Replacing the long-range repulsion in a 10-dot piece of the square lattice by a short-range lower bound

The dots, with one orbital each, lie on a square grid:

 1   2   3   4
 5   6   7   8
     9  10

The 13 nearest-neighbour bonds are 1–2–3–4, 5–6–7–8, 9–10, 1–5, 2–6, 3–7, 4–8, 6–9 and 7–10. The Hamiltonian is H = −t Σ hᵢⱼ + U Σ nᵢ↑nᵢ↓ + Σ Vᵢⱼnᵢnⱼ, where hᵢⱼ = Σσ (c†ᵢσ cⱼσ + h.c.) hops along a bond. Here t = 1 and U = 6, so energies are in units of t. The last sum has each pair of dots once. At r spacings apart, Vᵢⱼ is 3/r rounded to 0.01.

E₀ is the lowest energy of this finite extended Hubbard model with three electrons. How much of the repulsion can a short-range model keep, while staying below it as an operator?

Bounds are rounded outwards (lower ones down, upper ones up), and the uniform repulsion W is rounded down. Errors come from the printed numbers.

Up to one-body terms the repulsion is ½Σᵢⱼ Vᵢⱼnᵢnⱼ, with Vᵢᵢ = U. Its rows for inequivalent dots are:
dot 1: 6.00, 3.00, 1.50, 1.00, 3.00, 2.12, 1.34, 0.95, 1.34, 1.06
dot 2: 3.00, 6.00, 3.00, 1.50, 2.12, 3.00, 2.12, 1.34, 1.50, 1.34
dot 5: 3.00, 2.12, 1.34, 0.95, 6.00, 3.00, 1.50, 1.00, 2.12, 1.34
dot 6: 2.12, 3.00, 2.12, 1.34, 3.00, 6.00, 3.00, 1.50, 3.00, 2.12
dot 9: 1.34, 1.50, 1.34, 1.06, 2.12, 3.00, 2.12, 1.34, 6.00, 3.00

Put xᵢ = nᵢ − ρᵢ, with ρ = (0.42, 0.23, 0.23, 0.42, 0.32, 0.27, 0.27, 0.32, 0.26, 0.26) rounded from the symmetry-averaged density of H's numerical ground state and adjusted so that Σxᵢ = 0; all eigenvalues below are on such neutral vectors. If V − W is positive semidefinite on them, dropping ½x·(V − W)x can only lower the energy. This is Onsager's argument, and it leaves the repulsion W and a one-body potential. The simpler model's ground state, tried in the full H, also gives an upper bound. A uniform on-site W can be as large as V's least eigenvalue, 1.630, whose charge pattern is (0.20, −0.39, 0.39, −0.20, −0.20, 0.48, −0.48, 0.20, −0.19, 0.19). With W = 1.63, the dropped term's mean in H's numerical ground state is spread over V's eigenvectors as follows.

eigenvalue v | ⟨x²⟩ along it | ½(v − 1.63)⟨x²⟩
1.630 | 0.2739 | 0.000
2.318 | 0.3275 | 0.113
2.351 | 0.2911 | 0.105
2.848 | 0.2781 | 0.169
3.502 | 0.2785 | 0.261
3.740 | 0.2775 | 0.293
4.575 | 0.1990 | 0.293
6.881 | 0.1321 | 0.347
8.431 | 0.0780 | 0.265

A small semidefinite program then chooses, for each of three ranges, a W that is positive semidefinite on neutral vectors and makes that mean nearly least, and V − W ⪰ 0 is checked exactly after rounding. The table has one entry of each symmetry class where some W isn't 0.

dot or pair | V | W on-site | W up to one bond | W up to two bonds
1 | 6.00 | 2.36 | 4.00 | 4.42
2 | 6.00 | 1.25 | 3.22 | 4.45
5 | 6.00 | 2.46 | 3.12 | 3.90
6 | 6.00 | 1.01 | 2.76 | 4.17
9 | 6.00 | 2.55 | 3.60 | 4.29
1–2 | 3.00 | 0 | 0.87 | 1.52
1–5 | 3.00 | 0 | 0.82 | 1.28
2–3 | 3.00 | 0 | 0.65 | 1.55
2–6 | 3.00 | 0 | 0.38 | 1.37
5–6 | 3.00 | 0 | 0.50 | 1.20
6–7 | 3.00 | 0 | 0.40 | 1.26
6–9 | 3.00 | 0 | 0.64 | 1.30
9–10 | 3.00 | 0 | 1.27 | 1.46
1–3 | 1.50 | 0 | 0 | 0.23
1–6 | 2.12 | 0 | 0 | 0.57
2–5 | 2.12 | 0 | 0 | 0.49
2–7 | 2.12 | 0 | 0 | 0.56
2–9 | 1.50 | 0 | 0 | 0.05
5–7 | 1.50 | 0 | 0 | −0.01
5–9 | 2.12 | 0 | 0 | 0.40
6–10 | 2.12 | 0 | 0 | 0.52

Each interacting model's energy is certified by Cholesky factorization in every spin sector, in about 0.04 s. The best determinant found gives −1.278, which is 0.197 above the last row's upper bound. Errors are measured from that bound, as shares of this correlation energy.

W | largest eigenvalue of V − W | dropped term's mean in H's state | Σ⟨nᵢ↑nᵢ↓⟩ in the simpler model | E₀ ≥ | E₀ ≤ | lower bound's error
none (Hartree) | 8.43 | 3.586 | 0.19 | −5.462 | −0.821 | 2024%
uniform on-site | 6.80 | 1.846 | 0.11 | −3.512 | −1.194 | 1034%
on-site | 6.35 | 1.504 | 0.11 | −3.229 | −1.147 | 890%
up to one bond | 3.93 | 0.540 | 0.06 | −2.056 | −1.427 | 295%
up to two bonds | 1.95 | 0.163 | 0.05 | −1.645 | −1.468 | 86%
all of V | 0.00 | 0.000 | 0.04 | −1.476 | −1.475 | –

Cutting V off in the fluctuations x, while keeping the one-body potential, isn't safe. Taking U alone or U and the bonds' Vᵢⱼ as W leaves least eigenvalues of −4.37 and −3.45 in V − W, and gives energies of about 1.222 and −0.952, both above E₀.